Frustrating spins 1/2 on a polyhedron of 8 triangles and 4 quadrilaterals

All 10 sites have spin s = 1/2. H = Σ J Sᵢ·Sⱼ over 20 bonds:
J = 1 on 1–2, 1–3, 2–4, 2–5, 3–4, 3–9, 5–6, 6–7, 6–10, 7–8, 8–9, 8–10
J = x on 1–10, 2–3, 4–5, 4–7, 4–9, 5–10, 6–8, 9–10
As x rises from 0, bound the first point x* at which the ground state's total spin changes.

Bounds are rounded outwards (lower ones down, upper ones up), and the intercepts and slopes of the states' lines are rounded up. Percentages come from the printed bounds.

Write H = A + xB. For x ≤ 0, Lieb–Mattis applies to the sublattices {1,4,5,7,9,10} and {2,3,6,8}, of spins 6×1/2 = 3 and 4×1/2 = 2, so S = 1. Let E be the lowest energy with S = 1, and F that of the other 5 sectors. Certified diagonalization (<0.1 s) gives, at x = 0:
S | multiplets | energy ≥ | slope ⟨B⟩ ≤
0 | 42 | −4.246 | 0.239
1 | 90 | −4.807 | 1.500
2 | 75 | −3.564 | 1.612
3 | 35 | −1.809 | 1.726
4 | 9 | 0.499 | 2.001
The one sector left out has energy ≥ 2.999.

Split B into solvable pieces, with S(…) summing spins:
  S₄·S(5,7,9) ≥ −(1/2)×(3/2 + 1) = −1.25; likewise S₁₀·S(1,5,9)
  S₂·S₃ ≥ −(1/2)×(1/2 + 1) = −0.75; likewise S₆·S₈
So B ≥ −2×1.25 − 2×0.75 = −4. By Weyl, F ≥ −4.246 − 4x while E's state at x = 0 gives E ≤ −4.806 + 1.5x, so x* ≥ 0.56/5.5 ≥ 0.101.

E and F are concave, so they lie above their chords and below their states' lines ⟨A⟩ + x⟨B⟩. The spin holds while one of E's lines is under F's chords, and has changed once one of F's lines is under E's chords. A coarse scan first finds the spin changed at x = 0.5, so start there.
x = 0.5: E ≥ −4.191 with line −4.596 + 0.812x, and F ≥ −4.285 (S = 0) with line −4.012 − 0.543x.
  −4.596 + 0.812x minus F's chord is −0.35 at 0 and 0.095 at 0.5, so x* ≥ 0.5×0.35/0.445 ≥ 0.393.
  −4.012 − 0.543x minus E's chord is 0.795 at 0 and −0.0925 at 0.5, so x* ≤ 0.5×0.795/0.8875 ≤ 0.448.
x = 0.42: E ≥ −4.264 with line −4.681 + 0.997x, and F ≥ −4.25 (S = 0) with line −4.103 − 0.348x.
  [0, 0.42] is safe: at worst, at 0.42, −4.262 < −4.250.
  −4.681 + 0.997x minus F's chord is −0.01226 at 0.42 and 0.1025 at 0.5, so x* ≥ 0.42 + 0.08×0.01226/0.11476 ≥ 0.4285.
  −4.103 − 0.348x minus E's chord is 0.01484 at 0.42 and −0.086 at 0.5, so x* ≤ 0.42 + 0.08×0.01484/0.10084 ≤ 0.4318.
x = 0.433: E ≥ −4.2503 with line −4.6698 + 0.9691x, and F ≥ −4.2542 (S = 0) with line −4.0907 − 0.3773x.
  −4.6698 + 0.9691x minus F's chord is −0.012778 at 0.42 and 0.0040203 at 0.433, so x* ≥ 0.42 + 0.013×0.012778/0.0167983 ≥ 0.4298.
  −4.0907 − 0.3773x minus E's chord is 0.014834 at 0.42 and −0.0037709 at 0.433, so x* ≤ 0.42 + 0.013×0.014834/0.0186049 ≤ 0.4304.

So 0.4298 ≤ x* ≤ 0.4304. The width is 0.14% of the lower end, and Weyl's bound reached 23% of that end. To first order in x, S = 0 would cross at (−4.246 + 4.807)/(1.5 − 0.239) ≈ 0.445. Classical spins start to cant near 0.214. Further diagonalization finds a ground state with S = 0 at x = 0.432, 0.5, 1 and 1.5; S = 1 at x = 2, 3, 5 and 10.